Klein–Gordon levels of a spinless particle in the exponential well, from both sides

In the continuum in three dimensions (ħ = c = 1, unit mass), (E − V)²ψ = (1 − ∇²)ψ with V = −e^(−0.05r). Bound the lowest positive E for ℓ = 0, ℓ = 1 and ℓ = 2. Errors are relative to the binding energy 1 − E.

Bounds are rounded outwards (lower ones down, upper ones up). Errors come from the printed numbers.

In each sector, and for any φ(r), completing a square gives 1 − ∇² ≥ M = 1 + φ′ + (2ℓ + 2)φ/r − φ². A solution needs (E − V)² ≥ M somewhere, and V ≤ 0, so E ≥ inf L with L = V + √M. From above, a trial energy E < 1 is at or above the level once ⟨(E − V)²⟩ ≥ 1 + ⟨p²⟩ in some state, so any reduced radial function u gives E ≤ ⟨V⟩ + √(1 + ⟨p²⟩ − ⟨V²⟩ + ⟨V⟩²). From a simple start, and with coefficients from convex optimization, each step adds the term that does best and can be rounded and proved in interval arithmetic, with near ties going to the shorter formula. A few of the others, picked by rank, are compared with it, using unrounded and uncertified optima. The tables give L at a few radii, the lower bound's error, and the time to round and prove it. Errors are measured from the middle of a validated node count's interval.

Take ℓ = 0.
1. With φ = 0.4, M = 0.8/r + 0.84 and L ≥ 0.191, tightest at r ≈ 3.0.
2. Adding e^(−0.2r) removes 98% of the error. That gain would be 97% as large with r e^(−0.1r) and 46% with r/√(4 + r²). With φ = 0.74 − 0.7197e^(−0.2r), M = 1.48/r + 0.4524 − 1.4394e^(−0.2r)/r + 1.209096e^(−0.2r) − 0.51796809e^(−0.4r) and L ≥ 0.22967, tightest at r ≈ 1.5 and 4.6.
3. Adding r e^(−r) removes 30% of the error. That gain would be 94% as large with r/(100 + r²) and 31% with r/(0.01 + r²). With φ = 0.753 − 0.752e^(−0.2r) + 0.031r e^(−r), M = 1.506/r + 0.432991 − 1.504e^(−0.2r)/r + 1.282912e^(−0.2r) − 0.565504e^(−0.4r) + 0.093e^(−r) − 0.077686r e^(−r) + 0.046624r e^(−1.2r) − 0.000961r²e^(−2r) and L ≥ 0.2299, tightest at r ≈ 1.8 and 5.2.
4. Adding r/(100 + r²) removes 46% of the error. That gain would be 77% as large with r e^(−2r) and 7.9% with e^(−2r). With φ = 0.9 − 0.9e^(−0.2r) + 0.017r e^(−r) − 2.33r/(100 + r²), φ′ + 2φ/r = 1.8/r + (0.18 − 1.8/r)e^(−0.2r) + 0.017(3 − r)e^(−r) − 2.33(300 + r²)/(100 + r²)² and L ≥ 0.23015, tightest at r ≈ 1.4 and 4.2.
A node count gives 0.2304431 < E < 0.2304432.
step | L(0.7) | L(1.8) | L(3.3) | L(5.1) | L(8) | error | time
1 | 0.443 | 0.219 | 0.193 | 0.224 | 0.299 | 5.1% | 20 ms
2 | 0.23385 | 0.22981 | 0.23007 | 0.22981 | 0.23746 | 0.10% | 70 ms
3 | 0.23340 | 0.22990 | 0.23039 | 0.22992 | 0.23472 | 0.071% | 0.1 s
4 | 0.23064 | 0.23020 | 0.23024 | 0.23032 | 0.23451 | 0.038% | 0.2 s
u = r e^(−0.39r) has ⟨p²⟩ = 0.1521, ⟨V⟩ = −474552/571787 ≈ −0.82995 and ⟨V²⟩ = 59319/85184 ≈ 0.69636, so the root is about 1.06984 and E ≤ 0.2399 (1.2%). u = r e^(−0.683√(r² + 25)) has ⟨p²⟩ ≈ 0.1504530, ⟨V⟩ ≈ −0.8399705 and ⟨V²⟩ ≈ 0.7101079, so the root is about 1.0704651 and E ≤ 0.230495 (0.0067%). The Schrödinger level, near 0.23508 with its rest mass, is too high by about 0.60%.

Take ℓ = 1.
1. With φ = 0.4, M = 1.6/r + 0.84 and L ≥ 0.294, tightest at r ≈ 4.2.
2. Adding r/√(100 + r²) removes 95% of the error. That gain would be 99.8% as large with r e^(−0.05r). With φ = 0.11 + 0.767r/√(100 + r²), M = 0.44/r + 0.9879 + 3.835/√(100 + r²) − 0.16874r/√(100 + r²) − 0.588289r²/(100 + r²) − 0.767r²/(100 + r²)^(3/2) and L ≥ 0.3214, tightest at r ≈ 3.6 and 8.6.
3. Adding r/(5 + r) removes 78% of the error. That gain would be 97% as large with r/√(4 + r²). With φ = 0.01 + 0.43r/√(100 + r²) + 0.4945r/(5 + r), φ′ + 4φ/r = 0.04/r + 1.72(125 + r²)/(100 + r²)^(3/2) + 0.4945(25 + 4r)/(5 + r)² and L ≥ 0.32244, tightest at r ≈ 2.6 and 6.3.
A node count gives 0.3227248 < E < 0.3227249.
step | L(2) | L(3.2) | L(4.9) | L(7) | L(10) | error | time
1 | 0.376 | 0.305 | 0.297 | 0.329 | 0.393 | 4.2% | 10 ms
2 | 0.3302 | 0.3217 | 0.3221 | 0.3220 | 0.3222 | 0.20% | 70 ms
3 | 0.32265 | 0.32254 | 0.32259 | 0.32254 | 0.32583 | 0.042% | 0.1 s
u = r² e^(−0.46r) has ⟨p²⟩ = 0.2116, ⟨V⟩ ≈ −0.76750 and ⟨V²⟩ ≈ 0.59695, so the root is about 1.09714 and E ≤ 0.3297 (1.0%). u = r² e^(−0.848√(r² + 64)) has ⟨p²⟩ ≈ 0.2096306, ⟨V⟩ ≈ −0.7748694 and ⟨V²⟩ ≈ 0.6051853, so the root is about 1.0976647 and E ≤ 0.322796 (0.011%).

Take ℓ = 2.
1. With φ = 0.5, M = 3/r + 0.75 and L ≥ 0.377, tightest at r ≈ 6.0.
2. Adding r e^(−0.05r) removes 98% of the error. That gain would be 99.7% as large with r/√(100 + r²). With φ = 0.073 + 0.09175r e^(−0.05r), M = 0.438/r + 0.994671 + 0.64225e^(−0.05r) − 0.017983r e^(−0.05r) − 0.0084180625r²e^(−0.1r) and L ≥ 0.39794, tightest at r ≈ 4.7 and 9.1.
3. Adding r e^(−r) removes 58% of the error. That gain would be 82% as large with r/(1 + r²). With φ = 0.079 + 0.09033r e^(−0.05r) − 0.076r e^(−r), M = 0.474/r + 0.993759 + 0.63231e^(−0.05r) − 0.01878864r e^(−0.05r) − 0.0081595089r²e^(−0.1r) − 0.532e^(−r) + 0.088008r e^(−r) + 0.01373016r²e^(−1.05r) − 0.005776r²e^(−2r) and L ≥ 0.39817, tightest at r ≈ 4.5 and 7.6.
A node count gives 0.398333 < E < 0.398334.
step | L(3) | L(4.5) | L(6.4) | L(8.6) | L(10) | error | time
1 | 0.462 | 0.392 | 0.378 | 0.398 | 0.418 | 3.5% | 20 ms
2 | 0.40060 | 0.39795 | 0.39817 | 0.39798 | 0.39809 | 0.065% | 60 ms
3 | 0.39822 | 0.39818 | 0.39820 | 0.39824 | 0.39875 | 0.027% | 0.1 s
u = r³ e^(−0.51r) has ⟨p²⟩ = 0.2601, ⟨V⟩ ≈ −0.71534 and ⟨V²⟩ ≈ 0.51961, so the root is about 1.11902 and E ≤ 0.4037 (0.89%). u = r³ e^(−0.92√(r² + 100)) has ⟨p²⟩ ≈ 0.256585, ⟨V⟩ ≈ −0.720374 and ⟨V²⟩ ≈ 0.523775, so the root is about 1.118816 and E ≤ 0.39845 (0.019%).

Without the node counts, the best bounds above put the steps from one of these levels to the next between 0.09194 and 0.09265, and between 0.07537 and 0.07601.